A relativistic kinetic energy with a linear-plus-quadratic potential on the line

(a) A particle on the line has H = √(p² + M²) + V with M = 2 and V = x² + 2|x| (ħ = c = 1). Enclose its lowest energy E₀.
(b) As in (a), with V = 2x² + 2|x|.
(c) As in (a), with V = 9x² + 2|x|.

Bounds are rounded outwards (lower ones down, upper ones up). Gaps and percentages come from the rounded numbers as printed.

(a) As e^(−t|p|) preserves positivity, Barta's |p| ≥ (|p|φ)/φ holds for φ > 0. On the Poisson kernel b(b² + x²)^(−1), |p| acts as −∂/∂b. Take x > 0, since all terms are even. By Cauchy–Schwarz, √(p² + M²) ≥ k|p| + M√(1 − k²) for 0 ≤ k ≤ 1.

φ = (1/4 + x²)^(−1) gives |p| ≥ (1/2 − 2x²)/(1/4 + x²). With k = 3/5 and U = V + (3/5)((1/2 − 2x²)/(1/4 + x²)),
  (4x² + 1)(U − 6/5) = 4x⁴ + 8x³ − 43x²/5 + 2x = 4x²(x − 1/2)² + 12x(x − 2/5)² + 2x/25 ≥ 0
so E₀ ≥ 6/5 + 8/5 = 14/5 = 2.8.

Upper bound. The state ψ = e^(−a²x²/2) has ⟨H⟩ ≤ √(a²/2 + 4) + 1/(2a²) + 2/(√π·a), by concavity of the root. That is least near a = 2.00, and a = 2 gives E₀ ≤ √6 + 1/8 + 1/√π < 3.14.

So 2.80 ≤ E₀ ≤ 3.14, a gap of 31% of the height above M + min V (1.08). Numerically (uncertified) E₀ ≈ 3.077. On the same scale the lower bound misses it by 26%, and the upper by 5.8%.

(b) φ = (81/400 + x²)^(−1) gives |p| ≥ (9/20 − 20x²/9)/(81/400 + x²). With k = 3/5 and U = V + (3/5)((9/20 − 20x²/9)/(81/400 + x²)),
  (400x² + 81)(U − 5/4) = 800x⁴ + 800x³ − 2614x²/3 + 162x + 27/4 = (x − 3/8)²(800x² + 1400x + 48) + 109x²/6 + 9x/8 ≥ 0
so E₀ ≥ 5/4 + 8/5 = 57/20 = 2.85.

Upper bound. The state ψ = e^(−a²x²/2) has ⟨H⟩ ≤ √(a²/2 + 4) + 1/a² + 2/(√π·a), by concavity of the root. That is least near a = 2.18, and a = 2 gives E₀ ≤ √6 + 1/4 + 1/√π < 3.27.

So 2.85 ≤ E₀ ≤ 3.27, a gap of 36% of the height above M + min V (1.18). Numerically (uncertified) E₀ ≈ 3.178. On the same scale the lower bound misses it by 28%, and the upper by 7.8%.

(c) φ = (9/64 + x²)^(−1) gives |p| ≥ (3/8 − 8x²/3)/(9/64 + x²). With k = 3/5 and U = V + (3/5)((3/8 − 8x²/3)/(9/64 + x²)),
  (64x² + 9)(U − 8/5) = 576x⁴ + 128x³ − 619x²/5 + 18x = 576x²(x − 1/4)² + 416x(x − 1/5)² + 33x²/5 + 34x/25 ≥ 0
so E₀ ≥ 8/5 + 8/5 = 16/5 = 3.2.

Upper bound. The state ψ = e^(−a²x²/2) has ⟨H⟩ ≤ √(a²/2 + 4) + 9/(2a²) + 2/(√π·a), by concavity of the root. That is least near a = 2.89, and a = 3 gives E₀ ≤ √34/2 + 1/2 + 2/(3√π) < 3.80.

So 3.20 ≤ E₀ ≤ 3.80, a gap of 37% of the height above M + min V (1.64). Numerically (uncertified) E₀ ≈ 3.644. On the same scale the lower bound misses it by 27%, and the upper by 9.5%.